Certifying the spin gap of a C₁₁H₁₁ radical with one square in the Pariser–Parr–Pople model

The molecule is C₁₁H₁₁, with the SMILES [CH2]C=C(C(=C)C=C)C1=CC=C1. Its 11 carbons, numbered in that order, have one π orbital each, and the 11 bonds are 1–2–3–4–5, 6–7, 8–9–10–11, 3–8, 4–6 and 8–11. The Hamiltonian is H = −t Σ hᵢⱼ + U Σ nᵢ↑nᵢ↓ + Σ Vᵢⱼ(nᵢ − 1)(nⱼ − 1), where hᵢⱼ = Σσ (c†ᵢσ cⱼσ + h.c.) hops along a bond. Here t = 2.4 eV and U = 11.26 eV. The geometry is idealized as flat, with bonds of 1.4 Å, regular rings, radial bonds from the rings and 120° angles in the chains; 1–2–3–4, 2–3–4–5, 2–3–8–9 and 3–4–6–7 are trans. The last sum has each pair of atoms once. At r Å apart, Vᵢⱼ is Ohno's form U/√(1 + (Ur/14.4)²) rounded to 0.01 eV, which at the shortest distances gives 7.59 eV at 1.40 Å, 6.11 eV at 1.98 Å and 5.25 eV at 2.425 Å.

For 11 π electrons in this finite lattice model, E(S) is the lowest energy with total spin S. Which spin lies lowest, and by how much?

Bounds are rounded outwards (lower ones down, upper ones up). Gaps and percentages come from the rounded numbers.

The Hückel levels are ±5.568, ±4.366, ±3.109, ±1.688, ±0.883 and 0 eV, so 11 free electrons leave an open shell, with one in the orbital at 0 eV. That level is spanned by |9⟩ − |11⟩. Atoms 1, 3, 5, 6, 9 and 11 form one sublattice, against five in the other, so Ovchinnikov's rule suggests S = 1/2. The table has the first four of the six possible spins.

S | multiplets | free electrons | E(S) ≤ (Lanczos vector)
1/2 | 104,544 | −31.23 | −22.224
3/2 | 81,675 | −29.46 | −20.825
5/2 | 24,200 | −26.09 | −18.434
7/2 | 2,904 | −19.87 | −14.041

The trial states suggest Δ = E(3/2) − E(1/2) ≈ 1.399 eV, but a positive lower bound on Δ needs a lower bound on E(3/2) above −22.224 eV. We minimize ⟨H⟩ over moments for which ⟨A†B⟩ is a positive semidefinite matrix, and verify the dual solution in interval arithmetic. The sector enters as ⟨A†Z⟩ = 0 for Z = Σnᵢ − 11 and the total Sᶻ − S and S⁺, which annihilate a multiplet's top state. Moments are averaged over particle–hole conjugation. Rung 0 draws A and B from 1, cᵢσ, nᵢ, nᵢ↑nᵢ↓, cᵢ↑cᵢ↓ and the spins Sᵢ, and each later rung adds a family, all together with adjoints, spin-rotated images and i ↔ j.

rung | added | moments | seconds | E(1/2) ≥ | E(3/2) ≥ | Δ ≥ | Δ ≤
0 | – | 462 and 462 | 0.3 | −31.228 | −29.463 | −7.239 | 10.403
1 | nᵢ↓cᵢ↑ on the 11 atoms | 627 and 627 | 0.6 | −26.212 | −24.959 | −2.735 | 5.387
2 | c†ᵢσ cⱼσ′ and cᵢσ cⱼσ′ on the 11 bonds | 1538 and 1538 | 5.1 | −23.642 | −22.110 | 0.114 | 2.817
3 | Sᶻᵢcⱼ↑ + S⁻ᵢcⱼ↓ on the 11 bonds | 2098 and 2098 | 12 | −23.041 | −21.653 | 0.571 | 2.216
4 | nᵢcⱼ↑ on the 11 bonds | 2998 and 2998 | 31 | −22.791 | −21.415 | 0.809 | 1.966
5 | c†ⱼ↓cᵢ↑cᵢ↓ on the 11 bonds | 4224 and 4224 | 67 | −22.685 | −21.313 | 0.911 | 1.860

Rung 2 is the first to prove Δ > 0, and the last bracket is 68% as wide as the expected gap. For the other spins, rung 2 without the condition on S⁺ gives E(S) ≥ −19.243 eV for all S ≥ 5/2. So the ground state is a doublet, as the sublattice count suggested, and these bounds put every other spin at least 0.911 eV higher. The differences of each rung's two lower bounds, 1.253, 1.532, 1.388, 1.376 and 1.372 eV from rung 1 on, are only estimates. At rung 3, a rotation-invariant mixture with only ⟨S²⟩ ≥ 15/4 has 1002 moments and gives E(3/2) ≥ −23.102 eV, a loss of 1.449 eV. Keeping Sᶻ = 3/2 but dropping the condition on S⁺ gives −21.654 eV, a loss of 0.001 eV.

Some uncertified moments at rung 5, beside the trial states', are:

moment | S = 1/2, optimum | S = 1/2, trial | S = 3/2, optimum | S = 3/2, trial
⟨Sᶻ₁⟩ | 0.034 | 0.027 | 0.168 | 0.193
⟨Sᶻ₂⟩ | −0.009 | −0.012 | −0.010 | −0.033
⟨Sᶻ₃⟩ | 0.034 | 0.037 | 0.113 | 0.152
⟨Sᶻ₄⟩ | −0.007 | −0.010 | 0.011 | −0.022
⟨Sᶻ₅⟩ | 0.044 | 0.025 | 0.260 | 0.229
⟨Sᶻ₆⟩ | 0.003 | 0.003 | 0.018 | 0.010
⟨Sᶻ₇⟩ | −0.001 | −0.006 | 0.080 | 0.004
⟨Sᶻ₈⟩ | −0.022 | −0.040 | 0.160 | 0.195
⟨h₁₂⟩ | 1.644 | 1.698 | 1.446 | 1.455
⟨h₂₃⟩ | 0.845 | 0.779 | 1.019 | 1.037
⟨h₃₄⟩ | 0.803 | 0.714 | 0.990 | 0.991
⟨h₃₈⟩ | 1.276 | 1.358 | 0.796 | 0.618
⟨h₄₅⟩ | 1.504 | 1.586 | 1.152 | 1.290
⟨h₄₆⟩ | 0.745 | 0.705 | 0.880 | 0.731
⟨h₆₇⟩ | 1.712 | 1.737 | 1.542 | 1.708
⟨h₈₉⟩ | 0.769 | 0.702 | 0.906 | 0.939
electrons per orbital at −1.688 | 1.889 | 1.897 | 1.749 | 1.822
electrons per orbital at −0.883 | 1.722 | 1.800 | 1.131 | 1.094
electrons per orbital at 0.000 | 1.000 | 1.000 | 1.000 | 1.000
electrons per orbital at 0.883 | 0.278 | 0.200 | 0.869 | 0.906
electrons per orbital at 1.688 | 0.110 | 0.103 | 0.251 | 0.178

For the plain Hubbard model on the same graph, in units of t, the first rungs give these lower bounds on Δ.

model | E(1/2) ≤ | E(3/2) ≤ | difference | rung 1 | rung 2 | rung 3
Hubbard, U = 1t | −10.619 | −10.025 | 0.594 | 0.399 | 0.423 | 0.513
Hubbard, U = 2t | −8.685 | −8.175 | 0.510 | 0.010 | 0.087 | 0.317
Hubbard, U = 4t | −6.034 | −5.592 | 0.442 | −0.443 | −0.324 | 0.102